Casimir inequalities for a spin-½ Heisenberg strip with three sites, one heptagon and one octagon per cell

Each cell n ∈ ℤ has spins aₙ, bₙ and cₙ of length ½ (ħ = 1), and

H = Σₙ [−2 (aₙ·aₙ₊₁ + aₙ·bₙ₊₁ + cₙ·aₙ₊₂) + bₙ·cₙ₊₁].

Bound the ground-state energy per cell, e, in exact rationals by adding angular momenta.

Bounds and percentage ranges are rounded outwards (lower ends down, upper ends up), but a fraction's decimal after ≈ is rounded to the nearest. The gap and percentages come from the printed bounds.

Averaged over n, let x = ⟨aₙ·aₙ₊₁⟩, y = ⟨aₙ·bₙ₊₁ + cₙ·aₙ₊₂⟩/2 and z = ⟨bₙ·cₙ₊₁⟩, so that e = −2x − 4y + z. A block here is two groups of spins, with one coupling inside each and one between them. The pairs in a group of total length A add up to [A(A + 1) − Σs(s + 1)]/2, and groups of lengths A ≥ B have a scalar product in [−B(A + 1), AB]. A block's lowest level, averaged over its images under the lattice's symmetries, is a linear inequality on the means, and a linear program combines these.

Single bonds give x ≤ 1/4, y ≤ 1/4 and z ≥ −3/4, so e ≥ −1/2 − 1 − 3/4 = −9/4 = −2.25. Such blocks of three, four, five or six gain nothing in x, y and z alone.

Bring in the uncoupled p = ⟨aₙ·bₙ + cₙ·aₙ₊₁⟩/2 and q = ⟨aₙ·cₙ + bₙ·aₙ₊₁⟩/2, which must cancel in the end:
- With a₂ + b₂ of length 0 or 1, −2 a₁·(a₂ + b₂) + a₂·b₂ is at least 0 − 3/4 = −3/4 or −1 + 1/4 = −3/4, so −2x − 2y + p ≥ −3/4.
- With b₁ + a₂ of length 0 or 1, −2 a₁·(b₁ + a₂) + b₁·a₂ is at least 0 − 3/4 = −3/4 or −1 + 1/4 = −3/4, so −2x − 2p + q ≥ −3/4.
- With b₁ + c₂ of length 0 or 1, −2 a₂·(b₁ + c₂) + b₁·c₂ is at least 0 − 3/4 = −3/4 or −1 + 1/4 = −3/4, so z − 4q ≥ −3/4.
Then e = (2/3)(−2x − 2y + p) + (1/3)(−2x − 2p + q) − (8/3)y + (11/12)z + (1/12)(z − 4q) ≥ −1/2 − 1/4 − 2/3 − 11/16 − 1/16 = −13/6 ≈ −2.1667. An optimal point is x = 5/24, y = 1/4, z = −3/4, p = 1/6, q = 0.

All two-group blocks of up to six among nine consecutive spins (ordered a₁, b₁, c₁, a₂, …), with 16 unknowns, give e ≥ −2.1480 from 13 inequalities, a separate certificate that is not printed. The uncoupled p and q were picked with hindsight, by trying subsets of the means in this program's certificate.

From above, take products of blocks in which two groups at full length are coupled to their least total spin. The projection theorem gives the moments, and a bond between blocks has their product. Periods of 1, 2 and 3 cells were searched.
- Single spins, repeated every cell: point a₁, b₁, c₁ up. Then x = 1/4, y = 1/4 and z = 1/4, so e ≤ −5/4 = −1.25.
- Pairs: nothing lower was found.
- Up to five spins: nothing lower was found.

Numerically, locally translation-invariant density matrices on 11 spins certify e ≥ −1.876 (1 s for the best cluster tried), and a matrix-product state of bond dimension 32 certifies e ≤ −1.779 (2 s). The gap between the rational bounds −2.1480 (from all two-group blocks) and −5/4 is 0.898, about 50% of |e| ≈ 1.779. By the numerical bounds, the rational lower bound's own error is 30 to 42% of that gap.

The matrix-product state has x = 0.191, y = 0.221, z = −0.513, p = 0.146 and q = 0.012 (uncertified). Its excess over −13/6 is the sum of each inequality's slack times its multiplier:

inequality | slack | multiplier | product
−2x − 2y + p ≥ −3/4 | 0.072 | 2/3 | 0.048
−2x − 2p + q ≥ −3/4 | 0.088 | 1/3 | 0.029
y ≤ 1/4 | 0.029 | 8/3 | 0.077
z ≥ −3/4 | 0.237 | 11/12 | 0.217
z − 4q ≥ −3/4 | 0.189 | 1/12 | 0.016

These products, from the rounded means, add up to 0.387.